A ground-state mean from energy bounds: the transverse-field Ising model on an infinite stub chain

Each site has a spin ½ with Pauli matrices X, Y, Z, and a string is a product of these. H is the sum of h over all shifts of the site numbers by multiples of 3. Its ground-state energy is e₀ for each copy of h. Enclose ⟨O⟩ in any ground state that those shifts leave unchanged, for
  (a) h = 3Z₁Z₂ + Z₁Z₃ + 3Z₃Z₄ − X₁ − 2X₂ − X₃
    O = X₁ + X₂ + X₃
  (b) h = −2Z₁Z₂ − 2Z₁Z₃ − Z₃Z₄ − X₁ − X₂ − X₃
    O = X₁ + X₂ + X₃
  (c) h = −Z₁Z₂ − Z₁Z₃ − Z₃Z₄ − 3X₁ − 3X₂ − 3X₃
    O = Z₁Z₂ + Z₁Z₃ + Z₃Z₄

Bounds are rounded outwards (lower ones down, upper ones up). Percentages come from the rounded numbers as printed.

(a) For an upper bound, take these blocks side by side (unnormalized, with Z = 1 on ↑), repeated every three sites:
  |↑⟩ + 3|↓⟩ on site 2, with ⟨X₂⟩ = 3/5, ⟨Z₂⟩ = −4/5
  |↑↑⟩ + 7|↓↑⟩ + |↓↓⟩ on sites 3 and 4, with ⟨X₃⟩ = ⟨X₄⟩ = 14/51, ⟨Z₃⟩ = −49/51, ⟨Z₄⟩ = 49/51, ⟨Z₃Z₄⟩ = −47/51
A term's mean is the product of its parts' means in the blocks. This gives ⟨h⟩ = 3·(49/51)·(−4/5) + (49/51)·(−49/51) + 3·(−47/51) − 14/51 − 2·(3/5) − 14/51 ≤ −7.7427.

From here on, consider only states that H's shifts leave unchanged, so that a string and its shifts have the same mean. If K = h + λO has ⟨K⟩ ≥ L in every such state, then in a ground state λ⟨O⟩ is at least L minus the trial energy.

For λ = 1, K = 3Z₁Z₂ + Z₁Z₃ + 3Z₃Z₄ − X₂. On any set of mutually anticommuting strings P, Σ⟨P⟩² ≤ 1, because the operator Σ⟨P⟩P has the mean Σ⟨P⟩² and squares to that same number. These inequalities can be added with weights. The weighted sets
  3 × {Z₁Z₂, X₂}
  1 × {Z₁Z₃}
  3 × {Z₃Z₄}
add up to 3⟨Z₁Z₂⟩² + ⟨Z₁Z₃⟩² + 3⟨Z₃Z₄⟩² + 3⟨X₂⟩² ≤ 7. By Cauchy–Schwarz, with each squared coupling divided by its coefficient in that sum,
  ⟨K⟩² ≤ 7·(9/3 + 1 + 9/3 + 1/3) = 154/3,
so ⟨O⟩ ≥ (−√(154/3) + 7.7427) ≥ 0.577.

For λ = −1, K = 3Z₁Z₂ + Z₁Z₃ + 3Z₃Z₄ − 2X₁ − 3X₂ − 2X₃. The weighted sets
  3 × {Z₁Z₂, X₂}
  1 × {Z₁Z₃, X₁}
  2 × {Z₃Z₄, X₃}
  1 × {Z₃Z₄, X₄}
add up to 3⟨Z₁Z₂⟩² + ⟨Z₁Z₃⟩² + 3⟨Z₃Z₄⟩² + 2⟨X₁⟩² + 3⟨X₂⟩² + 2⟨X₃⟩² ≤ 7. By Cauchy–Schwarz,
  ⟨K⟩² ≤ 7·(9/3 + 1 + 9/3 + 4/2 + 9/3 + 4/2) = 98,
so ⟨O⟩ ≤ (√98 − 7.7427) ≤ 2.157.

Hence 0.577 ≤ ⟨O⟩ ≤ 2.157, which is 26% of [−3, 3]. Numerically (uncertified, on a ring of 12 sites) ⟨O⟩ ≈ 0.996.

(b) For an upper bound, take these blocks side by side, repeated every three sites:
  7|↑⟩ + |↓⟩ on site 1, with ⟨X₁⟩ = 7/25, ⟨Z₁⟩ = 24/25
  4|↑⟩ + |↓⟩ on site 2, with ⟨X₂⟩ = 8/17, ⟨Z₂⟩ = 15/17
  6|↑⟩ + |↓⟩ on site 3, with ⟨X₃⟩ = 12/37, ⟨Z₃⟩ = 35/37
This gives ⟨h⟩ = −2·(24/25)·(15/17) − 2·(24/25)·(35/37) − (35/37)·(24/25) − 7/25 − 8/17 − 12/37 ≤ −5.4933.

For λ = 1/2, K = −2Z₁Z₂ − 2Z₁Z₃ − Z₃Z₄ − (1/2)X₁ − (1/2)X₂ − (1/2)X₃. The weighted sets
  1 × {Z₁Z₂, X₁}
  5 × {Z₁Z₂, X₂}
  4 × {Z₁Z₃, X₁}
  2 × {Z₁Z₃, X₃}
  3 × {Z₃Z₄, X₃}
add up to 6⟨Z₁Z₂⟩² + 6⟨Z₁Z₃⟩² + 3⟨Z₃Z₄⟩² + 5⟨X₁⟩² + 5⟨X₂⟩² + 5⟨X₃⟩² ≤ 15. By Cauchy–Schwarz,
  ⟨K⟩² ≤ 15·(4/6 + 4/6 + 1/3 + (1/4)/5 + (1/4)/5 + (1/4)/5) = 109/4,
so ⟨O⟩ ≥ (−√(109/4) + 5.4933)/(1/2) ≥ 0.546.

For λ = −1, K = −2Z₁Z₂ − 2Z₁Z₃ − Z₃Z₄ − 2X₁ − 2X₂ − 2X₃. The weighted sets
  1 × {Z₁Z₂, X₁}
  5 × {Z₁Z₂, X₂}
  4 × {Z₁Z₃, X₁}
  2 × {Z₁Z₃, X₃}
  3 × {Z₃Z₄, X₃}
add up to 6⟨Z₁Z₂⟩² + 6⟨Z₁Z₃⟩² + 3⟨Z₃Z₄⟩² + 5⟨X₁⟩² + 5⟨X₂⟩² + 5⟨X₃⟩² ≤ 15. By Cauchy–Schwarz,
  ⟨K⟩² ≤ 15·(4/6 + 4/6 + 1/3 + 4/5 + 4/5 + 4/5) = 61,
so ⟨O⟩ ≤ (√61 − 5.4933) ≤ 2.317.

Hence 0.546 ≤ ⟨O⟩ ≤ 2.317, which is 30% of [−3, 3]. Numerically ⟨O⟩ ≈ 1.035.

(c) For an upper bound, start from the state with X₁ = X₂ = X₃ = 1, repeated every three sites. With c = cos θ and s = sin θ, U = exp(iθG/2) has U†PU = cP + i·sPG if P anticommutes with G. Apply U, with all its repeats, in turn for
  G = Z₃Y₄, c₁ = 40/41, s₁ = 9/41
  G = Z₁Y₂, c₂ = 40/41, s₂ = 9/41
  G = Z₁Y₃, c₃ = 40/41, s₃ = 9/41
Only products of the fixed strings have nonzero means in the starting state, so ⟨Z₁Z₂⟩ = s₂ = 9/41, ⟨Z₁Z₃⟩ = c₁s₃ = 360/1681, ⟨Z₃Z₄⟩ = s₁c₃ = 360/1681, ⟨X₁⟩ = c₁c₂c₃ = 64000/68921, ⟨X₂⟩ = c₂ = 40/41, ⟨X₃⟩ = c₁c₃ = 1600/1681. This gives ⟨h⟩ = −9/41 − 360/1681 − 360/1681 − 3·(64000/68921) − 3·(40/41) − 3·(1600/1681) ≤ −9.2158.

For λ = 1, K = −3X₁ − 3X₂ − 3X₃. The weighted sets
  1 × {X₁}
  1 × {X₂}
  1 × {X₃}
add up to ⟨X₁⟩² + ⟨X₂⟩² + ⟨X₃⟩² ≤ 3. By Cauchy–Schwarz,
  ⟨K⟩² ≤ 3·(9 + 9 + 9) = 81,
so ⟨O⟩ ≥ (−√81 + 9.2158) ≥ 0.215.

For λ = −1, K = −2Z₁Z₂ − 2Z₁Z₃ − 2Z₃Z₄ − 3X₁ − 3X₂ − 3X₃. The weighted sets
  1 × {Z₁Z₂, X₂}
  1 × {Z₁Z₃, X₁}
  1 × {Z₃Z₄, X₃}
add up to ⟨Z₁Z₂⟩² + ⟨Z₁Z₃⟩² + ⟨Z₃Z₄⟩² + ⟨X₁⟩² + ⟨X₂⟩² + ⟨X₃⟩² ≤ 3. By Cauchy–Schwarz,
  ⟨K⟩² ≤ 3·(4 + 4 + 4 + 9 + 9 + 9) = 117,
so ⟨O⟩ ≤ (√117 − 9.2158) ≤ 1.601.

Hence 0.215 ≤ ⟨O⟩ ≤ 1.601, which is 23% of [−3, 3]. Numerically ⟨O⟩ ≈ 0.512.